⁴⁶V in the f7/2–p3/2 shell model with a Gaussian force, spin 2

⁴⁶V is modelled as three protons and three neutrons outside an inert ⁴⁰Ca core, in the finite basis of the orbits 0f7/2 and 1p3/2 at ε = 0 and 2.1 MeV. They interact only through the force v exp(−r₁₂²/(0.6 b)²), for oscillator orbitals of length b, with v = −72, −48, −12 and 30 MeV in triplet-even, singlet-even, triplet-odd and singlet-odd states. Bound E, the lowest of the 431 levels with spin I = 2.

Bounds are rounded outwards (lower ones down, upper ones up). Gaps come from the printed numbers, and each set of other percentages is rounded to sum to 100%, counting any unlisted rest.

Diagonal elements of the interaction V, in MeV:
f7/2–f7/2, J = 0…7: −1.48, −0.89, −0.48, −0.54, −0.25, −0.61, −0.17, −1.36
f7/2–p3/2, J = 2…5: −0.43, −0.63, −0.09, −1.27 (T = 0) and −0.62, −0.08, −0.22, −0.07 (T = 1)
p3/2–p3/2, J = 0…3: −1.07, −0.84, −0.33, −1.24
Between J = 0 pairs in f7/2, p3/2, V ≈ [−1.48, −0.53; −0.53, −1.07].

Average over all determinants of protons (f7/2)³, neutrons (f7/2)³. Pair counts times means of the unrounded V, isospin 0 then 1, are 5.0625·(−0.9313) + 9.9375·(−0.2963) for f7/2–f7/2. With Σε = 0, this centroid, taken without regard to spin, is −7.66.

H is the sum over 15 pairs of V + (ε₁ + ε₂)/5, whose lowest eigenvalues, with their (J, T), are at least −1.679 (0, 1), −1.360 (7, 0), −1.248 (5, 0) and −1.045 (1, 0). So E ≥ 15·(−1.679) ≥ −25.19. By Yang's bound one pair state holds at most 6·20/(2·24) = 5/2 pairs, so filling the multiplets gives E ≥ (15/2)·(−1.679) + (15/2)·(−1.360) ≥ −22.80.

Minimizing ⟨H⟩ over two-body density matrices that obey necessary conditions gives a lower bound. Coupled to good angular momentum, the matrix has 30 entries, with ⟨I²⟩ = 6 (which fixes the spin only on average). D, Q and G require ⟨O†O⟩ ≥ 0 for O = aa, a†a† and a†a, and T1 and T2 require ⟨O†O + OO†⟩ ≥ 0 for a†a†a† and a†a†a, in blocks labelled by the rank and isospin of O. Where a row's optimum clearly violates a block not yet imposed, one is named.
conditions | blocks, largest size | E ≥ | gap | violated eigenvalue | time
D | 12, 3 | −23.11 | 405% | G(1, 1): −0.59 | 10 ms
DQ | 24, 3 | −23.11 | 405% | G(1, 1): −0.59 | 30 ms
DG | 28, 4 | −13.94 | 105% | T2(9/2, 1/2): −0.076 | 40 ms
DQG | 40, 4 | −13.94 | 105% | T2(9/2, 1/2): −0.076 | 50 ms
+T1 | 58, 12 | −13.94 | 105% | T2(9/2, 1/2): −0.076 | 0.1 s
+T2 | 79, 34 | −13.01 | 75% | – | 0.3 s
From above, diagonalization (3,898 states, 0.3 s) gives −10.72. So −13.01 ≤ E ≤ −10.72 MeV, with the lower bound from the +T2 row, whose own certificate isn't printed. Gaps to that upper bound are shares of 3.06 MeV, the trial state's gain below the centroid.

In the trial state, the DQG certificate's squares make up its gap of 3.22 MeV (G 89%, D 11%). Of its 16 G blocks, these matter most. Listed, from unrounded values, are the lowest eigenvalue at the DQ optimum, the MeV lost if the block is dropped, its squares' value in the trial state, and the main transitions in its leading square.
block | eigenvalue | loss | value | transitions
(0, 1) | −0.15 | 4.3 | 1.19 | 51% p3/2→p3/2, 49% f7/2→f7/2
(3, 0) | −0.41 | 0.64 | 0.36 | 48% f7/2→f7/2, 38% p3/2→f7/2, 10% p3/2→p3/2
(5, 0) | −0.56 | 0.54 | 0.42 | 54% p3/2→f7/2, 40% f7/2→f7/2, 6% f7/2→p3/2
(1, 1) | −0.59 | 0.23 | 0.42 | 50% f7/2→f7/2, 50% p3/2→p3/2
(7, 0) | −0.58 | 0.17 | 0.28 | 100% f7/2→f7/2
(2, 0) | −0.33 | 0.11 | 0.12 | 82% p3/2→f7/2, 17% f7/2→p3/2
(1, 0) | −0.23 | 0.044 | 0.06 | 96% p3/2→p3/2, 4% f7/2→f7/2

The orbits' occupations (uncertified), and the number of pairs in the fullest J = 0 isotriplet:
optimum | f7/2 | p3/2 | pairs
DQ | 5.54 | 0.46 | 8.53
DQG | 5.59 | 0.41 | 2.93
+T1 | 5.59 | 0.41 | 2.93
+T2 | 5.70 | 0.30 | 2.39
diagonalization | 5.79 | 0.21 | 1.53

The lowest level of each of these spins, with the same H, has these two lower bounds and upper bound:
I | DQG | +T2 | E ≤
0 | −13.98 | −12.97 | −11.44
1 | −13.97 | −13.04 | −10.59
2 | −13.94 | −13.01 | −10.72
3 | −13.89 | −12.94 | −10.80
4 | −13.83 | −12.84 | −10.54
5 | −13.75 | −12.70 | −10.81
6 | −13.65 | −12.52 | −10.68
These figures can't order I = 1, 2, 3, 4, 5 or 6 against I = 0. A mixture of the I = 0 and 6 trial states has the same ⟨I²⟩ as I = 2 and an energy of at most −11.33, so no further positivity condition could lift that spin's bound above that energy.